A one-dimensional cluster A₂B with contact forces

The real line holds two bosons A of mass 2 and one particle B of mass 9. H = Σpᵢ²/2mᵢ + Σgᵢⱼδ(xᵢ − xⱼ) over three pairs (ħ = 1), where g(AA) = −3 and g(AB) = −2. Is A₂B stable, and where is the bottom E of its spectrum?

Decimal bounds, including those on the margin of stability, are rounded outwards (lower ones down, upper ones up). Percentages come from the printed bounds.

A pair of reduced mass μ has the cusp exp(−κ|x|), with κ = −μg: κ(AA) = 3 × 1 = 3 and κ(AB) = 2 × 18/11 = 36/11. So A₂ is bound at −½ × 3 × 3 = −9/2 and AB is bound at −½ × 36/11 × 2 = −36/11.

Hall–Post: the internal kinetic energy is the sum of the pairs' relative ones with weights (mᵢ + mⱼ)/13, and each weight divides that pair's energy. That gives E ≥ −(9/2)/(4/13) − 2 × (36/11)/(11/13) = −21645/968 ≥ −22.3606.

Barta: E is at least the least Hψ/ψ of any positive ψ. The product ψ of the three cusps cancels every δ, and decays in each gap at the rate a = Σκ of the pairs spanning it. With vᵢ = −∂ᵢ ln ψ/mᵢ, the two orderings up to reflection have
ordering | a | v | Hψ/ψ = −Σ½mv² | probability
AAB | 69/11, 72/11 | −69/22, −3/22, 8/11 | −4761/484 − 9/484 − 288/121 = −2961/242 | 23/35
ABA | 69/11, 69/11 | −69/22, 0, 69/22 | −4761/484 − 4761/484 = −4761/242 | 12/35
The least value, in ABA, proves E ≥ −4761/242 ≥ −19.6736. The probabilities go as 1/Πa, halved for ABA with no separate mirror image, and averaging gives E ≤ −207/14 ≤ −14.7857.

The v need not be a gradient. Squaring ∂ᵢ + mᵢvᵢ proves E ≥ −max Σ½mv² whenever the separation speeds of two neighbours, before and after their exchange, add up to at least −2g: 6 for AA and 4 for AB. The optimum rounds to this, with v reversed and negated in mirror images.
ordering | v | Σ½mv²
AAB | −3.41, −0.41, 0.85 | 15.04745
ABA | −2.74, 0, 2.74 | 15.0152
In AAB, for instance, AA has 2 × 3 = 6 and AB has 1.26 + 2.74 = 4 with ABA. Hence E ≥ −15.04745.

For an upper bound, let the rate in a gap depend freely on the two groups that it separates: a = 6.2 for A–AB and 7.1 for B–A₂.
ordering | probability | v | Σ½mv² | contacts Σga
AAB | 0.6359 | −3.1, −0.45, 71/90 | 12.61 | −18.6 − 14.2 = −32.8
ABA | 0.3641 | −3.1, 0, 3.1 | 19.22 | −12.4 − 12.4 = −24.8
The unrounded entries give E ≤ −14.8685, and sums of 3, 8 and 24 such functions, with identical particles told apart and then symmetrized, give −14.8938, −14.9371 and −14.9428 (0.74 s).

Against E ≤ −14.9428, relative gaps are 50% for Hall–Post, 32% for Barta and 0.61% for the unrounded v, whose bound is −15.0343 (8 ms). Uncertified, the optimum's multipliers (and the trial state) give probability 0.589 (0.615) to AAB and 0.411 (0.385) to ABA, while ⟨δ⟩ is 4.02 (3.96) for AA and 4.50 (4.50) for AB.

Thresholds are −9/2 for B + A₂ and −36/11 for A + AB. So A₂B is stable, by at least 10.4428 and at most 10.5343, against B + A₂.